Bounds on the magnetization curve of the mixed-spin (3/2, 1/2) Heisenberg antiferromagnet on the dice lattice

Spins 3/2 (A sites) and 1/2 (B sites) sit on the infinite dice lattice (the dual of the tiling 3.6.3.6). Its 2D cell has three sites (A, B1, B2), and B1(1,0) is B1 shifted by (1,0) cells. Each cell's six bonds are equivalent, with J = 1: A–B1, A–B1(1,0), A–B1(0,1), A–B2, A–B2(−1,0), A–B2(0,−1).
H = Σ J Sᵢ·Sⱼ − h Σ Sᶻᵢ counts each bond once, with ħ = 1. Bound the ground-state energy per site e at every h ≥ 0, and the field h* at which all spins become polarized.

Decimal bounds and ranges are rounded outwards (lower ends down, upper ends up). Gaps come from the rounded bounds.

Let c be the mean of ⟨S·S⟩ over the bonds, and m that of ⟨Sᶻ⟩, which by site letter is m = (1/3)m(A) + (2/3)m(B). Then e = 2c − hm. A piece with total spin T has Tᶻ ≤ T, so any rising line under its levels, plotted against T, is an operator inequality in Tᶻ. Averaged over the piece's symmetry copies, it holds for these means in any state. S₁, S₂, … are a piece's spins as listed, and a sum of spins shares its letter with its quantum number.

The bond B1–A has levels −5/4, 3/4 at T = 1, 2, so c ≥ max[−5/4, 2m(A) + 2m(B) − 13/4].
(a) On the square {B2, B1(1,0), A, A(1,0)} (opposite corners first), K = S₁+S₂, L = S₃+S₄ and T = K+L give K·L = (1/2)T(T+1) − (1/2)L(L+1) − (1/2)K(K+1). Its lowest level for each T is −2, −3, −4, −1, 3 at T = 0, 1, 2, 3, 4, and Tᶻ averages to 2m(A) + 2m(B). So
  4c ≥ max[−4, 6m(A) + 6m(B) − 10, 8m(A) + 8m(B) − 13].
(b) On the three-arm star {B1, A, A(−1,0), A(0,−1)}, K = S₂+S₃+S₄ and T = S₁+K give S₁·K = (1/2)T(T+1) − (1/2)K(K+1) − 3/8. Its lowest level for each T is −3/4, −5/4, −7/4, −9/4, −11/4, 9/4 at T = 0, 1, 2, 3, 4, 5, and Tᶻ averages to 3m(A) + m(B). So
  3c ≥ max[−11/4, 15m(A) + 5m(B) − 91/4].

Minimizing e under these, with c ≤ 3/4, |m(A)| ≤ 3/2 and |m(B)| ≤ 1/2, gives a broken line:
h | optimal c | optimal m(A), m(B) | e ≥
0 to 9 | −11/12 | 5/9, 1/2 | −11/6 − (14/27)h
9 to 12 | −1/4 | 1, 1/2 | −1/2 − (2/3)h
above 12 | 3/4 | 3/2, 1/2 | 3/2 − (5/6)h
As e is concave in h, and its slope is at least −5/6, only the corners need proof, each by a positive combination of the inequalities:
  h = 0: e = 2c ≥ −11/6
  h = 9: e = 3(−m(B)) + (2c − 3m(A) − 3m(B)) ≥ −3/2 − 5 = −13/2
  h = 12: e = 4(−m(B)) + 2(c − 2m(A) − 2m(B)) ≥ −2 − 13/2 = −17/2

Trial states give upper bounds. In the cone state the spins have azimuth 0° at A, 180° at B1, 180° at B2 in every cell, and one polar angle θ. So e ≤ −(3/2) sin²θ + (3/2) cos²θ − (5/6)h cos θ, which is least at cos θ = (5/36)h, up to 1.
State 1 has A down and the rest up: c = −3/4 and m = −1/6, so e ≤ −3/2 + (1/6)h.
State 2 has B1 and B2 down and the rest up: c = −3/4 and m = 1/6, so e ≤ −3/2 − (1/6)h.
State 3 has all spins up: c = 3/4 and m = 5/6, so e ≤ 3/2 − (5/6)h.

The pieces are added one at a time below. Gaps are relative to 1.500, the size of the trial energy at h = 0. The last column is what the inequalities allow once e is at most the trial energy, before that is rounded.
h | e ≥ from bonds | with (a) | with (b) | e ≤ | gap | m over its saturated value
0 | −2.500 | −2.000 | −1.834 | −1.500 (state 1) | 22% | ≤ 0.67
2 | −3.500 | −3.000 | −2.871 | −1.833 (state 2) | 69% | ≤ 0.80
4 | −4.500 | −4.000 | −3.908 | −2.425 (cone) | 99% | 0.17 to 0.92
6 | −5.500 | −5.000 | −4.945 | −3.583 (cone) | 91% | 0.35 to 0.99
8 | −6.500 | −6.000 | −5.982 | −5.166 (state 3) | 54% | 0.50 to 1.00
10 | −7.500 | −7.167 | −7.167 | −6.833 (state 3) | 22% | 0.60 to 1.00

Above h = 12 the lower bound equals the polarized state's energy, so h* ≤ 12. The cone is lower than that state up to h = 36/5. Small tilts εu, with u = −2, 3, 3 on A, B1, B2, do better. As Σ(uᵢ − uⱼ)² is 150, they change a cell's energy by ε²/2 times hΣSᵢuᵢ² − ΣJSᵢSⱼ(uᵢ − uⱼ)² = 15h − 225/2, which is negative for h < 15/2. So 7.500 ≤ h* ≤ 12.000.